Bounds on the charge gap of a heptagonal bipyramid in the Hubbard model

The nine sites have one orbital each, and the 21 bonds are 1–2–…–8, 1–7, 1–8, 1–9, 2–8, 2–9, 3–8, 3–9, 4–8, 4–9, 5–8, 5–9, 6–8, 6–9 and 7–9. The Hamiltonian is H = −t Σ hᵢⱼ + U Σ nᵢ↑nᵢ↓, where hᵢⱼ = Σσ (c†ᵢσ cⱼσ + h.c.) hops along a bond. Here t = 1 and U = 8, so energies are in units of t.

E(N) is the lowest energy of this finite lattice model with N electrons and any spin. We bound Δ = E(10) + E(8) − 2E(9).

Bounds are rounded outwards (lower ones down, upper ones up). Differences and percentages come from the printed numbers.

The one-electron levels are −4.873, −1.247 (twice), 0, 0.445 (twice), 1.802 (twice) and 2.873, so nine free electrons leave an open shell, with one in the two orbitals at 0.445.

energy | N = 8 | N = 9 | N = 10 | second difference
free electrons | −14.734 | −14.289 | −13.844 | 0.000
least interaction energy | 0 | 0 | 8 | 8
best determinant found (upper bounds) | −6.125 | −3.369 | 2.558 | 3.171
Lanczos vector (upper bounds) | −7.578 | −4.167 | 1.628 | 2.384

The Lanczos vectors have spins 0, 1/2 and 0. To prove Δ > 0, lower bounds on E(8) and E(10) must add up to more than 2×(−4.167) = −8.334. For each N we minimize ⟨H⟩ over moments for which ⟨A†B⟩ is a positive semidefinite matrix and ⟨A†(Σnᵢ − N)⟩ = 0, averaging over the 28 permutations of the sites that preserve H, and verify the dual solution in interval arithmetic. For N = 9 every multiplet has a member with total Sᶻ = ½, so that is fixed too. Rung 0 draws A and B from 1, cᵢσ, nᵢ, nᵢ↑nᵢ↓, cᵢ↑cᵢ↓ and the spins Sᵢ, and each later rung adds a family, all together with adjoints, spin-rotated images and i ↔ j.

rung | added | most moments | seconds | E(8) ≥ | E(9) ≥ | E(10) ≥ | Δ ≥ | Δ ≤
0 | – | 59 | 0.1 | −14.416 | −13.971 | −5.844 | −11.926 | 21.992
1 | nᵢ↓cᵢ↑ on the 9 sites | 81 | 0.1 | −9.398 | −6.725 | −1.184 | −2.248 | 7.500
2 | Sᶻᵢcⱼ↑ + S⁻ᵢcⱼ↓ on the 21 bonds | 225 | 0.4 | −8.474 | −5.400 | 0.160 | 0.020 | 4.850
3 | Sᶻᵢcₖ↑ + S⁻ᵢcₖ↓ on the 15 pairs i, k two bonds apart | 430 | 1.2 | −8.038 | −4.786 | 0.663 | 0.959 | 3.622
4 | nᵢcⱼ↑ on the 21 bonds | 697 | 3.6 | −7.968 | −4.769 | 0.758 | 1.124 | 3.588
5 | S⁺ᵢcⱼ↓ on the 21 bonds | 976 | 11 | −7.968 | −4.751 | 0.766 | 1.132 | 3.552
6 | c†ᵢσ cⱼσ′ and cᵢσ cⱼσ′ on the 21 bonds | 1078 | 13 | −7.967 | −4.745 | 0.769 | 1.136 | 3.540
7 | Sᵢ×Sⱼ on the 21 bonds | 1111 | 15 | −7.967 | −4.745 | 0.769 | 1.136 | 3.540

Rung 2 is the first to prove Δ > 0. By the last, nine electrons are favoured over both 8 and 10 for every chemical potential between −4.167 + 7.967 = 3.800 and 0.769 + 4.167 = 4.936. The last brackets on the three energies are 0.389, 0.578 and 0.859 wide, which makes that on Δ 2.404 wide, or 101% of the trial states' |Δ|.

Rung 7 gives these bounds when it is told less about the sector.

rung 7 with | E(8) ≥ | E(9) ≥ | E(10) ≥ | Δ ≥ | Δ ≤
no condition on Sᶻ | −7.967 | −4.800 | 0.769 | 1.136 | 3.650
only ⟨Σnᵢ⟩ = N | −7.968 | −4.801 | 0.767 | 1.133 | 3.652

These are some of the last rung's uncertified moments, with the symmetry-averaged trial states' in brackets.

moment | N = 8 | N = 9 | N = 10
⟨n₁⟩ | 0.898 (0.900) | 1.000 (1.006) | 1.103 (1.131)
⟨n₈⟩ | 0.855 (0.849) | 0.998 (0.978) | 1.139 (1.043)
Σ⟨nᵢ↑nᵢ↓⟩ | 0.348 (0.349) | 0.525 (0.477) | 1.294 (1.315)

Around other electron numbers, rung 7 gives:

N | E(N) ≥ | E(N) ≤ | Δ ≥ | trial Δ | Δ ≤
5 | −10.990 | −10.705 | – | – | –
6 | −10.601 | −10.299 | 0.079 | 0.632 | 1.236
7 | −9.529 | −9.261 | −0.046 | 0.645 | 1.181
8 | −7.967 | −7.578 | 0.882 | 1.728 | 2.506
9 | −4.745 | −4.167 | 1.136 | 2.384 | 3.540
10 | 0.769 | 1.628 | −0.750 | 0.467 | 2.185
11 | 7.251 | 7.890 | −0.638 | 0.448 | 1.726
12 | 14.373 | 14.600 | 0.793 | 1.662 | 2.116
13 | 22.742 | 22.972 | – | – | –